Two bosons in a quartic double well, in one dimension

Two bosons (ħ = m = 1) move in the continuum on the whole line, in the potential v(x) = 0.02x⁴ − 0.12x². They have the Gaussian repulsion w(r) = 0.5 exp(−r²). E is the lowest level, and E′ the second level.

Bounds, including those on v, orbital energies and Onsager's cost, are rounded outwards (lower ones down, upper ones up); a tiny safety margin can shift even round values. Tabulated gaps come from the printed numbers.

Cutting the line at ±6 with Neumann conditions can only lower E, and v ≥ 21.599 outside. With one or two particles out there, their repulsion dropped and the rest bounded as below, the energy is at least 0.018 + 21.599 = 21.617 or 2 × 21.599 = 43.198. So a lower bound for |x| < 6 holds on the whole line, up to 21.617.

Inside the cuts, orbitals 1 to 4 have energies of at least 0.018, 0.282, 0.805, 1.409. Dropping w gives E ≥ 2 × 0.018 = 0.036.

Onsager: w is positive definite, so the two particles with countercharges 0.7 and 0.7 at −1.25 and 1.25 have energy ≥ 0, self-terms included. In place of their repulsion, v gains 0.7w(|x + 1.25|) + 0.7w(|x − 1.25|), at a cost of ½(2 + 0.7² + 0.7²)w(0) + 0.49w(2.5) ≤ 0.746. The new levels inside the cuts give E ≥ 2 × 0.255 − 0.746 = −0.236, worse than dropping w.

A preliminary trial state gives E ≤ 0.18. Bazley's inequality w ≥ P[P(w + c)⁻¹P]⁻¹P − c holds for any projection P and shift c > 0. If P keeps the orbital products with energy under the cutoff 0.18 + c, all others stay at or above 0.18, and a finite matrix gives the bound. For the orbitals (1,1) alone, ⟨w⟩ ≈ 0.169 would become 1/2.440 − 0.3 ≈ 0.110 at c = 0.3. The cutoff 0.48 keeps (1,1) and (1,2), where 1/(w + 0.3) ≈ [[2.440, 0], [0, 2.129]]. From unrounded entries and orbital energies, H becomes [[0.146, 0], [0, 0.470]], which gives 0.146. The final trial state's main configurations in the first eight orbitals have these uncertified weights.
orbitals | energy | in that matrix's lowest state | in the final trial state
(1,1) | 2 × 0.018 = 0.036 | 1.0000 | 0.9521
(2,2) | 2 × 0.282 = 0.564 | left out | 0.0374
(1,3) | 0.018 + 0.805 = 0.823 | left out | 0.0077
(3,3) | 2 × 0.805 = 1.610 | left out | 0.0016
(2,4) | 0.282 + 1.409 = 1.691 | left out | 0.0008
all others | – | under 0.0005 | 0.0004

Rayleigh–Ritz with walls at ±6 gives upper bounds, and gaps are relative to w's effect, 0.136.
c | cutoff | Neumann states | lower | upper | gap | time
0.3 | 0.48 | 2 | 0.146 | 0.205 | 43% | 80 ms
1 | 1.18 | 5 | 0.1675 | 0.1768 | 6.8% | 80 ms
3 | 3.18 | 15 | 0.17142 | 0.17199 | 0.42% | 80 ms
7 | 7.18 | 38 | 0.171614 | 0.171651 | 0.027% | 80 ms
15 | 15.18 | 107 | 0.1716182 | 0.1716204 | 0.0016% | 0.10 s
So 0.1716182 ≤ E ≤ 0.1716204. Even without w, the enclosures of the orbital energies would leave a gap of 2.0×10⁻⁶. The trial state has ⟨w⟩ ≈ 0.104 and largest natural occupations 1.919, 0.077, 0.004, under 0.001.

The same method encloses the other states.
state | bound without w (inside the cuts) | main orbitals and weight | lower | upper | minus E
second level | 0.300 | (1,2), 98% | 0.5096338 | 0.5096364 | [0.3380134, 0.3380182]
third level | 0.564 | (2,2), 91% | 0.7104866 | 0.7104892 | [0.5388662, 0.5388710]

Other repulsions give:
w | E | E′ − E
0.05 exp(−r²) | [0.05280, 0.05281] | [0.27045, 0.27047]
0.125 exp(−r²) | [0.07628, 0.07630] | [0.28071, 0.28074]
0.25 exp(−r²) | [0.11204, 0.11205] | [0.29888, 0.29891]
0.75 exp(−r²) | [0.21744, 0.21745] | [0.37824, 0.37826]